Closed-walk bounds for the Γ-matrix Kitaev model on a 1/4-depleted triangular lattice, K = (1, 1, 1, 1)

Spins 3/2, each with five anticommuting Hermitian matrices Γ that square to 1, sit on an infinite triangular lattice with 1/4 of its sites removed. Its 2D cell has nine sites (A1 to A6, B1 to B3), and B2(−1,0) is B2 shifted by (−1,0) cells. Each cell's 21 bonds form four symmetry classes:
class 1, K₁ = 1: A1–A5, A2–A6, A3–A4 (making dimers)
class 2, K₂ = 1: A1–B1, A2–B2, A3–B3, A4–B2(−1,0), A5–B3(1,−1), A6–B1(0,1) (making three-site paths)
class 3, K₃ = 1: A1–B2, A2–B3, A3–B1, A4–B1, A5–B2, A6–B3 (making three-site paths)
class 4, K₄ = 1: A1–A2, A1–A3, A2–A3, A4–A5(−1,0), A4–A6(0,−1), A5–A6(1,−1) (making triangles)
A site uses a different Γ for each of its bonds in H = Σ K ΓᵢΓⱼ. Bound the ground-state energy per site, e, without assuming a flux sector.

Bounds are rounded outwards (lower ones down, upper ones up), and any percentage after “over” down. Gaps come from the printed bounds.

Kitaev's mapping turns H into free Majorana fermions with conserved bond signs uᵢⱼ = −uⱼᵢ = ±1. For the best signs, e = −⟨|ε|⟩/2, averaged over the eigenvalues ε of Mᵢⱼ = iKuᵢⱼ. Row sums show |ε| ≤ 5. The moments μₙ = ⟨εⁿ⟩ count closed walks, and odd loops cancel against their reverses. Let w₁, w₂, w₃, w₄, w₅, w₆ be the mean product of iu around these loops, from −1 (π flux) to 1:
w₁: A1–A2–B2–A5, six squares a cell
w₂: A1–A2–A3–B1, six squares a cell
w₃: A1–A3–A2–B2–A4(1,0)–A5, six hexagons a cell
w₄: A1–A3–B3–A2–B2–A5, six hexagons a cell
w₅: A1–A5–B2–A2–A3–B1, six hexagons a cell
w₆: A1–B1–A3–B3–A2–B2, two hexagons a cell
With ΣK² = 5 at A1 and 4 at B1,
  μ₂ = 14/3
  μ₄ = 118/3 + (16/3)w₁ + (16/3)w₂
  μ₆ = 1168/3 + 112w₁ + 112w₂ + 8w₃ + 8w₄ + 8w₅ + (8/3)w₆
  μ₈ = 12502/3 + (5504/3)w₁ + (5440/3)w₂ + (704/3)w₃ + 224w₄ + 224w₅ + 64w₆ + (640/3)v
where −1 ≤ v ≤ 1 averages the 78 further loops a cell that 8 steps can trace.

Cauchy–Schwarz gives e ≥ −√μ₂/2 ≥ −1.0802. An even polynomial that touches t = |ε| from above at 3/2 and 3 uses more:
  8019 + 6075t² − 432t⁴ + 16t⁶ − 13122t = (2t − 3)²(t − 3)²(99 + 36t + 4t²) ≥ 0.
Averaging gives 13122⟨|ε|⟩ ≤ 76819/3 − 512w₁ − 512w₂ + 128w₃ + 128w₄ + 128w₅ + (128/3)w₆, which is at most 27057, at w₁ = −1, w₂ = −1, w₃ = 1, w₄ = 1, w₅ = 1 and w₆ = 1. So e ≥ −9019/8748 > −1.0310.

For a trial sector, take u = 1 along each bond as listed, but −1 on A3–B3, A5–B3(1,−1), A1–B2, A5–B2, A2(0,1)–B2(0,1), A3(0,1)–B3(0,1), A4(0,1)–A5(−1,1) and A5(0,1)–A6(1,0), repeated by (1,0) and (1,−2). Then w₁ = −1, w₂ = −1, w₃ = 1, w₄ = 1, w₅ = 1 and w₆ = 1, and this sector has μ₄ = 86/3 and μ₆ = 192. Hölder's inequality gives e ≤ −√(μ₂³/μ₄)/2 ≤ −0.9414, and polynomials under |ε| of degree 8, 12 and 60 give −0.9852, −1.0014 and −1.0139. An uncertified band sum is −1.0140.

Any even polynomial above |ε| on [0, 5] bounds e from below once every loop is given its worst flux. A linear program picks one of each degree, and Sturm's theorem checks it. The last two columns describe the uncertified optimum, and like the gap they use the loop relations.
degree | loop types | e ≥ | with loop relations | relative gap to −1.0139 | touches at t | w₁, w₂, w₃, w₄
2 | 0 | −1.0802 | −1.0802 | 6.5% | 2.2 | –
4 | 2 | −1.0642 | −1.0642 | 5.0% | 2.1, 5.0 | −1, −1
6 | 6 | −1.0259 | −1.0259 | 1.2% | 1.3, 2.7 | −0.97, −0.97, 1, 1
8 | 20 | −1.0259 | −1.0238 | 0.98% | 1.2, 2.6, 5.0 | −1, −1, 1, 1
10 | 76 | −1.0259 | −1.0172 | 0.33% | 1.0, 2.4, 3.0 | −0.98, −0.98, 1, 1
12 | 388 | −1.0259 | −1.0159 | 0.20% | 0.9, 2.3, 2.9, 5.0 | −0.99, −0.99, 1, 1
Loops of types 1 and 2 merge into one of type 3, whose sign is their product. That relation requires −w₁ + w₂ + w₃ ≤ 1. Without the relations, the optimum at degree 8 has w₁ = −1, w₂ = −0.95 and w₃ = 1, which makes the left side 1.05.

The best lower bound is the table's entry for degree 12 with loop relations, from a separate polynomial that isn't printed. So −1.0159 ≤ e ≤ −1.0139. At degree 12 with the loop relations, w₁ ≥ −0.9 would force e ≥ −1.0137, so over 95% of those squares have π flux; and w₂ ≥ −0.9 would force e ≥ −1.0138, so over 95% of those squares have π flux; and w₃ ≤ 0.89 would force e ≥ −1.0138, so over 94% of those hexagons have zero flux. Only w₁, w₂ and w₃ were tested in this way.